Hydrogen in a hard sphere with a rhombic field and a magnetic field

In atomic units and without spin, H = ½(p + A)² − 1/r + 0.03(x² − y²), with A = 0.25(−y, x, 0), in the continuum ball r < 4, with ψ = 0 at its wall. Enclose E, the lowest level with L_z ≡ 1 mod 2 and even parity in z. Levels are counted within that sector.

Bounds are rounded outwards (lower ones and floors down, upper ones up). Gaps come from the printed numbers.

Split off U = 0.03(x² − y²) + 0.03125(x² + y²), which is at least −0.48 in the ball. The rest, including 0.25L_z, separates, and local energies bound its first levels:
level | orbital (m) | at least | with U = −0.48
1 | 2p (−1) | −0.1065 | −0.5865
2 | 4f (−3) | 0.3930 | −0.0870
3 | 2p (1) | 0.3935 | −0.0865
4 | 4f (−1) | 0.8930 | 0.4130
5 | 3p (−1) | 1.0115 | 0.5315
6 | 6h (−5) | 1.1369 | 0.6569

Try f = r(4 − r)Y(1, −1), where Y(ℓ, m) are normalized spherical harmonics with Condon–Shortley signs.
  (x² − y²)Y(1, −1) = r²[−(2/5)Y(1, 1) + (√14/35)Y(3, 1) + (√210/35)Y(3, −3)], and ⟨r²⟩ = 20/3.
  (x² + y²)Y(1, −1) = r²[(4/5)Y(1, −1) − (2√14/35)Y(3, −1)], and ⟨r²⟩ = 20/3.
With ⟨½p²⟩ = 21/32 and ⟨1/r⟩ = 7/16, E ≤ 0.65625 − 0.4375 − 0.25 + 1/6 ≤ 0.1355, and the variance is 0.2483. Temple's bound E ≥ ⟨H⟩ − variance/(ρ − ⟨H⟩) needs a floor ρ under level 2 but above ⟨H⟩, and −0.0870 is too low.

To raise it, replace U by sU − 0.48(1 − s), so that every level rises with s. A floor ρ for one level then stays valid at larger s. There, each negative root of (H − ρ)v = μ(H − ρ)²v in a basis gives a floor ρ + 1/μ for one of the levels below (Lehmann). With 336 polynomials, and each s chosen beforehand from their Ritz values:
s | floor used | new floors, from level 1 | seconds, given the matrices
0.15 | 0.6569 for level 6 | −0.4956, 0.0048, 0.0160, 0.5034, 0.6244 | 0.07
0.3 | 0.6244 for level 5 | −0.4058, 0.0960, 0.1182, 0.5928 | 0.04
0.95 | 0.5928 for level 4 | −0.0265, 0.4884, 0.5503 | 0.03
1 | 0.5503 for level 3 | 0.0021, 0.5184 | 0.03
With ρ = 0.5184 as the floor for level 2, the single function f gives about 0.13542 − 0.2483/0.3830, so E ≥ −0.52. Three orthogonal functions, each normalized, do better:
function | row of H | row of H² | coefficient
r(4 − r)Y(1, 1) | 0.6354, −0.0800, −0.0372 | 0.65208, −0.09491, −0.15098 | 1
r(4 − r)Y(1, −1) | −0.0800, 0.1354, 0.3921 | −0.09491, 0.26666, 1.03521 | 10
r(4 − r)(r − 5/2)Y(1, −1) | −0.0372, 0.3921, 1.3894 | −0.15098, 1.03521, 4.48908 | −2
That mixture has ⟨H⟩ ≈ 2.5978/105 ≈ 0.0247, ⟨H²⟩ ≈ 2.57172/105 ≈ 0.02449 and variance 0.0239, so −0.024 ≤ E ≤ 0.025.

Lehmann's lower bound is Temple's for the best mixture. Here it and Ritz's upper bound use polynomials in r, x, y and z that vanish at the wall, and Δ ≈ 0.516 is the distance to level 2.
degree | functions | Lehmann from 0.5184 | Ritz | gap/Δ | seconds, given the matrices
2 | 2 | −0.46 | 0.13 | 1.1 | 0.003
3 | 4 | −0.016 | 0.016 | 0.062 | 0.003
4 | 10 | −0.0005 | 0.0055 | 0.012 | 0.003
5 | 16 | 0.00183 | 0.00236 | 0.0010 | 0.003
6 | 28 | 0.00206 | 0.00221 | 2.9e-4 | 0.003
8 | 60 | 0.0021569 | 0.0021596 | 5.2e-6 | 0.005
10 | 110 | 0.0021592887 | 0.0021592986 | 1.9e-8 | 0.008
The first floor, −0.0870, is below E itself.

The best function has ⟨x² − y²⟩ ≈ −1.01 (f has 0) and ⟨x² + y²⟩ ≈ 3.90 (f has 5.33), and its largest weights are 0.9730 on Y(1, −1), 0.0133 on Y(3, −3), 0.0126 on Y(1, 1), 8.9e-4 on Y(3, −1) and 7.8e-5 on Y(5, −5) (uncertified).

Scaling the applied fields:
factor | steps in s | level 2's floor before | after | lower | upper
0.1 | 1 | 0.1205 | 0.1705 | 0.118990 | 0.118991
0.3 | 1 | 0.0745 | 0.2318 | 0.077226 | 0.077227
0.7 | 2 | −0.0175 | 0.3827 | 0.021699 | 0.021700
1 | 4 | −0.0870 | 0.5184 | 0.002159 | 0.002160
1.3 | 5 | −0.4560 | 0.4858 | −0.001568 | −0.001567